Quantum Max Cut on a graph with 7 vertices and 10 edges

On 7 qubits, hᵢⱼ = (1 − SWAPᵢⱼ)/2 projects on a singlet. Bound the top eigenvalue λ of Σ hᵢⱼ over the 10 edges 1–2, 2–3, 2–4, 2–5, 2–6, 2–7, 3–4, 4–5, 4–6, 6–7.

Bounds are rounded outwards (lower ones down, upper ones up). Percentages come from the printed bounds, and the share of λ that the matching achieves is rounded down.

Any state's score bounds λ from below. A maximum cut, {1,3,5,6,7} | {2,4}, misses 2–4, 6–7, and scores 8/2 as a product state. Singlets on the matching 2–5, 3–4, 6–7 leave 1/4 on the other edges, and score 3 + 7/4 = 4.75.

From above, a star of d edges has Σh ≤ (d+1)/2, so the positive parts of 2⟨h⟩ − 1 form a fractional matching. Its dual, yᵢ + yⱼ ≥ 1 with y = 1 on {2,4,7} (0 elsewhere), gives λ ≤ (10 + 3)/2 = 6.5.

Squares of Hermitian operators are nonnegative, and expand by h² = h and {hᵢⱼ, hᵢₖ} = (hᵢⱼ + hᵢₖ − hⱼₖ)/2.
  (2 − (h₁₂ + h₂₃ + h₂₅))² = 4 − 2(h₁₂ + h₂₃ + h₂₅) − 0.5(h₁₃ + h₁₅ + h₃₅), weight 19
  (10 − 6h₁₂ − 4(h₂₃ + h₂₅) − (h₂₄ + h₂₇))² = 100 − 54h₁₂ − 40(h₂₃ + h₂₅) − 11.5(h₂₄ + h₂₇) − 12(h₁₃ + h₁₅) − 3(h₁₄ + h₁₇) − 2(h₃₄ + h₃₇ + h₄₅ + h₅₇) − 8h₃₅ − 0.5h₄₇, weight 5
  (10 − 4(h₂₄ + h₄₆) − 5(h₃₄ + h₄₅))² = 100 − 36(h₂₄ + h₄₆) − 42.5(h₃₄ + h₄₅) − 10(h₂₃ + h₂₅ + h₃₆ + h₅₆) − 8h₂₆ − 12.5h₃₅, weight 7
  (3 − 2(h₄₆ + h₆₇))² = 9 − 6(h₄₆ + h₆₇) − 2h₄₇, weight 9
  (3 − 2(h₂₆ + h₂₇ + h₆₇))² = 9 − 6(h₂₆ + h₂₇ + h₆₇), weight 42
The weighted sum is ≥ 0, with constant 19×4 + 5×100 + 7×100 + 9×9 + 42×9 = 1735. Dropping non-edges, each coefficient of −h should reach 308:
  1–2: 19×2 + 5×54 = 308
  2–3, 2–5: 19×2 + 5×40 + 7×10 = 308
  2–4: 5×11.5 + 7×36 = 309.5
  2–6: 7×8 + 42×6 = 308
  2–7: 5×11.5 + 42×6 = 309.5
  3–4, 4–5: 5×2 + 7×42.5 = 307.5, short by 0.5 each
  4–6: 7×36 + 9×6 = 306, short by 2
  6–7: 9×6 + 42×6 = 306, short by 2
Since h ≤ 1, λ ≤ (1735 + 5)/308 < 5.6494.

Diagonalization certifies 5.35463 ≤ λ ≤ 5.35464. Measured from the lower end, the stars are 21% off and these squares 5.5%. At level k of a hierarchy, a semidefinite program finds the best sum of squares of degree-k polynomials in Paulis or swaps:
  Pauli level 1 (16 moments): λ ≤ 7.3569, 37% off
  swap level 1 (81 moments): λ ≤ 5.3694, 0.28% off
  Pauli level 2 (81 moments): λ ≤ 5.35548, 0.016% off
  swap level 2 (141 moments, 0.7 s): λ ≤ 5.35464, <0.001% off

Uncertified ⟨h⟩ at swap level 1 (in brackets, the top eigenstate), for one edge of each symmetry class: 0.73 (0.75) on 1–2, 0.57 (0.58) on 2–3, 0.10 (0.09) on 2–4, 0.31 (0.33) on 2–6, 0.28 (0.17) on 2–7, 0.70 (0.72) on 3–4, 0.51 (0.47) on 4–6, 0.88 (0.94) on 6–7.

Total spin 7/2 scores 0. For each lower total spin S, the top eigenvalue, and its bound from swap level 1 with ⟨hS²⟩ = S(S+1)⟨h⟩ imposed:
  S = 5/2, irrep [6,1], dimension 7 − 1 = 6: 3.5; bound 3.501
  S = 3/2, irrep [5,2], dimension 21 − 7 = 14: x/2 ≈ 5.085, where x³ − 25x² + 205x − 551 = 0; bound 5.086
  S = 1/2, irrep [4,3], dimension 35 − 21 = 14: x/2 ≈ 5.355, where x³ − 25x² + 203x − 535 = 0; bound 5.356
Only S = 1/2 has a bound reaching λ.

By the printed squares alone, the matching achieves 4.75/5.6494 ≥ 84.0% of λ.